When does the well e^(−r) (1 − 3e^(−r))² first bind in the s wave? Pointwise and averaged bounds

Take H = −∇² − g v(r) (ħ = 1, mass ½) in the continuum in three dimensions, with v(r) = e^(−r) (1 − 3e^(−r))². Bound states with ℓ = 0 appear at g = g₁, g₂, …. Write the radial function at zero energy as f/r, and bound g₁ by iterating from f₀ = 1 − e^(−r). Compare the start 1 − e^(−3r), and the case of v multiplied by e^(−r).

Bounds are rounded outwards (lower ones down, upper ones up), and Temple's parameter ρ is rounded down. Errors and gaps come from the printed numbers.

Let h = Gf be the bounded solution of −h″ = v f with h(0) = 0. G has a positive kernel and eigenvalues 1/gⱼ, so g₁ lies between the extremes of f/Gf for any positive f (Collatz–Wielandt). Put fₙ₊₁ = Gfₙ.

v f₀ = e^(−r) − 7e^(−2r) + 15e^(−3r) − 9e^(−4r)
f₁ = 17/48 − e^(−r) + 7e^(−2r)/4 − 5e^(−3r)/3 + 9e^(−4r)/16
f₀/f₁ has its minimum 1/(17/48) = 48/17 ≈ 2.8235 at r = ∞, and has an interior maximum just below 4.24 at r ≈ 0.82.
v f₁ = 17e^(−r)/48 − 25e^(−2r)/8 + 175e^(−3r)/16 − 127e^(−4r)/6 + 421e^(−5r)/16 − 147e^(−6r)/8 + 81e^(−7r)/16
f₂ = 39047/352800 − 17e^(−r)/48 + 25e^(−2r)/32 − 175e^(−3r)/144 + 127e^(−4r)/96 − 421e^(−5r)/400 + 49e^(−6r)/96 − 81e^(−7r)/784
f₁/f₂ has its minimum (17/48)/(39047/352800) = 124950/39047 ≈ 3.2000 at r = ∞, and has its maximum, from the slopes, (1/4)/(29/420) = 105/29 ≈ 3.6207 at r = 0.
v f₂ = 39047e^(−r)/352800 − 3742e^(−2r)/3675 + 38243e^(−3r)/9800 − 1309e^(−4r)/144 + 751e^(−5r)/48 − 7971e^(−6r)/400 + 11239e^(−7r)/600 − 247711e^(−8r)/19600 + 8175e^(−9r)/1568 − 729e^(−10r)/784
f₃ = 1142591/33868800 − 39047e^(−r)/352800 + 1871e^(−2r)/7350 − 38243e^(−3r)/88200 + 1309e^(−4r)/2304 − 751e^(−5r)/1200 + 2657e^(−6r)/4800 − 11239e^(−7r)/29400 + 247711e^(−8r)/1254400 − 2725e^(−9r)/42336 + 729e^(−10r)/78400
f₂/f₃ has its minimum (39047/352800)/(1142591/33868800) = 3748512/1142591 ≈ 3.2807 at r = ∞, and has its maximum, from the slopes, (29/420)/(271/13440) = 928/271 ≈ 3.4244 at r = 0. Then f₄ is found in the same way, but not written out.

G is symmetric, so aᵢ₊ⱼ = ∫₀^∞ v fᵢ fⱼ dr depends only on i + j, and each aₖ/aₖ₊₁ is a Rayleigh quotient above g₁.
a₀ = 1 − 4 + 22/3 − 6 + 9/5 = 2/15 ≈ 0.1333333
a₁ = 17/48 − 167/96 + 75/16 − 1541/192 + 2279/240 − 715/96 + 375/112 − 81/128 = 529/13440 ≈ 0.03936012, a₀/a₁ = 1792/529 ≈ 3.387524
a₂ = 1747/147840 ≈ 0.01181683, a₁/a₂ = 5819/1747 ≈ 3.330853
a₃ ≈ 0.00356350655, a₂/a₃ ≈ 3.316068
a₄ ≈ 0.00107604633, a₃/a₄ ≈ 3.311666

Temple's inequality needs a number ρ ≤ g₂. Here Tr G = ∫ r v dr = 1/2 = 0.5, so g₁ ≤ a₁/a₂ ≤ 3.331 gives g₂ ≥ 1/(1/2 − 1/3.331) ≥ 5. With ρ = 5, g₁ ≥ (ρaₖ₊₁ − aₖ)/(ρaₖ₊₂ − aₖ₊₁) if the numerator is positive, and k = 0 gives about 0.0634673/0.0197240. The row for fₙ gives the extremes of fₙ₋₁/fₙ, and then Temple's lower and Rayleigh's upper bound from the unrounded moments up to a₂ₙ, each pair with its relative gap.

iterate | least ratio | greatest | gap/g₁ | Temple | Rayleigh | gap/g₁
f₁ | 2.82 | 4.24 | 43% | 3.217 | 3.331 | 3.4%
f₂ | 3.19 | 3.63 | 13% | 3.3030 | 3.3117 | 0.26%
f₃ | 3.280 | 3.43 | 4.5% | 3.30905 | 3.30989 | 0.025%
f₄ | 3.3011 | 3.348 | 1.4% | 3.309626 | 3.309708 | 0.0025%

A validated node count gives 3.3096886 < g₁ < 3.3096887, and g₂ ≈ 10.55. Measured from the middle of that interval, the last step divided the least ratio's error by 3.5 and Rayleigh's by 10. Knowing g₂ ≥ 10.5 would raise Temple's bound at f₂ to 3.309638, and cut its error from 0.20% to 0.0015%.

Starting instead from f₀ = 1 − e^(−3r):
v f₀ = e^(−r) − 6e^(−2r) + 9e^(−3r) − e^(−4r) + 6e^(−5r) − 9e^(−6r)
f₁ = 171/400 − e^(−r) + 3e^(−2r)/2 − e^(−3r) + e^(−4r)/16 − 6e^(−5r)/25 + e^(−6r)/4
f₀/f₁ has its minimum 1/(171/400) = 400/171 ≈ 2.3392 at r = ∞, and has its maximum, from the slopes, 3/(9/20) = 20/3 ≈ 6.6667 at r = 0. Indeed f₀ − (400/171)f₁ = z(1 − z)(400 − 200z + 29z² + 4z³ + 100z⁴)/171 ≥ 0, with z = e^(−r).
v f₁ = 171e^(−r)/400 − 713e^(−2r)/200 + 4539e^(−3r)/400 − 19e^(−4r) + 313e^(−5r)/16 − 1923e^(−6r)/200 + 901e^(−7r)/400 − 183e^(−8r)/50 + 9e^(−9r)/4
f₂ = 199769/1411200 − 171e^(−r)/400 + 713e^(−2r)/800 − 1513e^(−3r)/1200 + 19e^(−4r)/16 − 313e^(−5r)/400 + 641e^(−6r)/2400 − 901e^(−7r)/19600 + 183e^(−8r)/3200 − e^(−9r)/36
f₁/f₂ has its minimum (171/400)/(199769/1411200) = 603288/199769 ≈ 3.0199 at r = ∞, and has its maximum, from the slopes, (9/20)/(57/560) = 84/19 ≈ 4.4211 at r = 0.
a₀ = 1 − 3 + 3 − 1/2 + 12/5 − 3 + 1/7 − 3/4 + 1 = 41/140 ≈ 0.2928571
a₁ = 273299/3696000 ≈ 0.07394453, a₀/a₁ = 1082400/273299 ≈ 3.960497
a₂ = 3022511/144144000 ≈ 0.02096869, a₁/a₂ = 10658661/3022511 ≈ 3.526426
So a₁/a₂ gives g₁ ≤ 3.53, an error of 6.7% instead of 0.64%, and f₁/f₂ lies between 3.01 and 4.43, a gap of 43% instead of 13%.

For v multiplied by e^(−r), from f₀ = 1 − e^(−r):
v f₀ = e^(−2r) − 7e^(−3r) + 15e^(−4r) − 9e^(−5r)
f₁ = 179/3600 − e^(−2r)/4 + 7e^(−3r)/9 − 15e^(−4r)/16 + 9e^(−5r)/25
f₀/f₁ has an interior minimum just above 8.4 at r ≈ 0.053, and has its maximum 1/(179/3600) = 3600/179 ≈ 20.112 at r = ∞.
v f₁ = 179e^(−2r)/3600 − 179e^(−3r)/600 + 79e^(−4r)/400 + 41e^(−5r)/18 − 377e^(−6r)/48 + 2597e^(−7r)/200 − 4239e^(−8r)/400 + 81e^(−9r)/25
f₂ = 917/230400 − 179e^(−2r)/14400 + 179e^(−3r)/5400 − 79e^(−4r)/6400 − 41e^(−5r)/450 + 377e^(−6r)/1728 − 53e^(−7r)/200 + 4239e^(−8r)/25600 − e^(−9r)/25
f₁/f₂ has its minimum, from the slopes, (7/60)/(67/5760) = 672/67 ≈ 10.030 at r = 0, and has its maximum (179/3600)/(917/230400) = 11456/917 ≈ 12.493 at r = ∞.
a₀ = 1/2 − 8/3 + 11/2 − 24/5 + 3/2 = 1/30 ≈ 0.03333333
a₁ = 8801/3024000 ≈ 0.002910384, a₀/a₁ = 100800/8801 ≈ 11.45324
a₂ ≈ 0.0002691132, a₁/a₂ = 90615096/8378869 ≈ 10.81472
a₃ ≈ 0.00002516515, a₂/a₃ ≈ 10.69388
a₄ ≈ 2.358405×10⁻⁶, a₃/a₄ ≈ 10.67041
Tr G = 7/48 ≈ 0.14583 and g₁ ≤ a₁/a₂ ≤ 10.82 allow ρ = 18.7. Temple's quotient at f₂ is about 0.000201475/0.0000189370, so the moments give 10.639 ≤ g₁ ≤ 10.6705, while f₁/f₂ lies between 10.02 and 12.5. These gaps are 0.30% and 23% of the node count's g₁ ≈ 10.66.